Quantum free energy of two quartic wells joined by a spring at T = 1/2

With ħ and Boltzmann's constant 1, H = (p_x² + p_y²)/2 + V on the whole plane, and V = (x − y)² + x⁴ + 4y⁴. Bound F = −T ln Z, where Z = tr e^(−H/T).

Bounds are rounded outwards (lower ones down, upper ones up), and the gaps between them come from the printed numbers, unless stated otherwise.

Expanded, V = x⁴ + 4y⁴ + x² − 2xy + y².

Take a Gaussian state centred at 0 with covariances [7/30, 1/30; 1/30, 1/6] in position and [8/7, −3/14; −3/14, 11/7] in momentum. By Wick, ⟨x⁴⟩ = 49/300, ⟨y⁴⟩ = 1/12, ⟨x²⟩ = 7/30, ⟨xy⟩ = 1/30 and ⟨y²⟩ = 1/6, so ⟨H⟩ = 19/14 + 49/300 + 1/3 + 7/30 − 1/15 + 1/6 = 1531/700. The covariances' product has eigenvalues (n + ½)² = (108 − √2)/420, (108 + √2)/420, and those Bose occupations give the entropy S = Σ[(n + 1)ln(n + 1) − n ln n] ≈ 0.0827. Any state has ⟨H⟩ − TS ≥ F (Gibbs–Bogoliubov), so F ≤ 2.1458.

Oscillator states |n,m⟩ of frequencies 9/4 and 3 have ⟨H⟩ = (8/27)n² + (2/3)m² + (403/216)n + (5/2)m + 943/432, whose lowest values are 2.183, 4.345, 5.350, 7.100, 7.512, 9.850. By Peierls's inequality their Boltzmann factors sum to at most Z, so all those with n, m ≤ 17 together give F ≤ 2.1754.

From below, V = (7/4)x² − 2xy + 3y² − 25/64 + P with P = (x² − 3/8)² + 4(y² − 1/4)² ≥ 0. Dropping P lowers every level, and leaves a harmonic well with floor −25/64, Hessian [7/2, −2; −2, 6] and ω² = (19 − √89)/4, (19 + √89)/4. The floor plus Σ T ln(2 sinh(ω/2T)), about −0.39063 + 0.75001 + 1.33067, gives F ≥ 1.6900.

Golden–Thompson, tr e^(A+B) ≤ tr e^A e^B, puts F above its classical value: Z ≤ (T/2π) ∫e^(−V/T). The first factor is 0.07958, and interval arithmetic puts the integral at most 1.02772, so F ≥ 1.2518.

Jensen's inequality for paths about their centroid (Feynman–Hibbs) smears V with variance 1/(12T) = 1/6 into x⁴ + 4y⁴ + 2x² − 2xy + 5y² + 3/4. The same formula then bounds Z from below, with an integral of at least 0.102146, so F ≤ 2.4062.

Another split, picked for its gap in a larger basis, is V = 4x² − 2xy + 7y² − 9/2 + P with P = (x² − 3/2)² + 4(y² − 3/4)². Now keep P, and let Π project on the harmonic well's states of few quanta. The levels of ΠHΠ bound F from above. Replacing P by the smaller PΠ(ΠPΠ)⁻¹ΠP (Bazley–Fox) bounds it from below, and changes only finitely many harmonic levels, so the rest sum exactly. Gaps are relative to the estimated mean energy above V's minimum, Δ ≈ 2.17.
quanta | states | F ≥ | F ≤ | gap/Δ | time
1 | 3 | 2.034 | 2.227 | 8.9% | <0.01 s
2 | 6 | 2.111 | 2.133 | 1.0% | <0.01 s
4 | 15 | 2.1177 | 2.1193 | 0.074% | <0.01 s
6 | 28 | 2.11812 | 2.11838 | 0.012% | <0.01 s
8 | 45 | 2.118176 | 2.118208 | 0.0015% | 0.01 s
12 | 91 | 2.1181846 | 2.1181854 | 3.7×10⁻⁵% | 0.02 s
With 15 states the first levels lie in [2.1287, 2.1295], [4.08, 4.12], [5.25, 5.31], [6.43, 6.51], [7.46, 7.53], [9.04, 9.15]. With the first split, 45 states would leave an unrounded gap of 0.034% of Δ.

These are the bounds on F over a range of temperatures, with each simple method's parameters chosen anew.
T | harmonic: F ≥ | classical: F ≥ | 91 states | Gaussian: F ≤ | Peierls: F ≤ | Hibbs: F ≤
1 | 1.405 | 1.362 | [1.943, 1.944] | 1.990 | 2.024 | 2.004
1/2 | 1.690 | 1.251 | [2.118, 2.119] | 2.146 | 2.176 | 2.407
1/4 | 1.722 | 0.915 | [2.128, 2.129] | 2.154 | 2.182 | 3.615
1/8 | 1.722 | 0.603 | [2.128, 2.129] | 2.154 | 2.182 | 8.885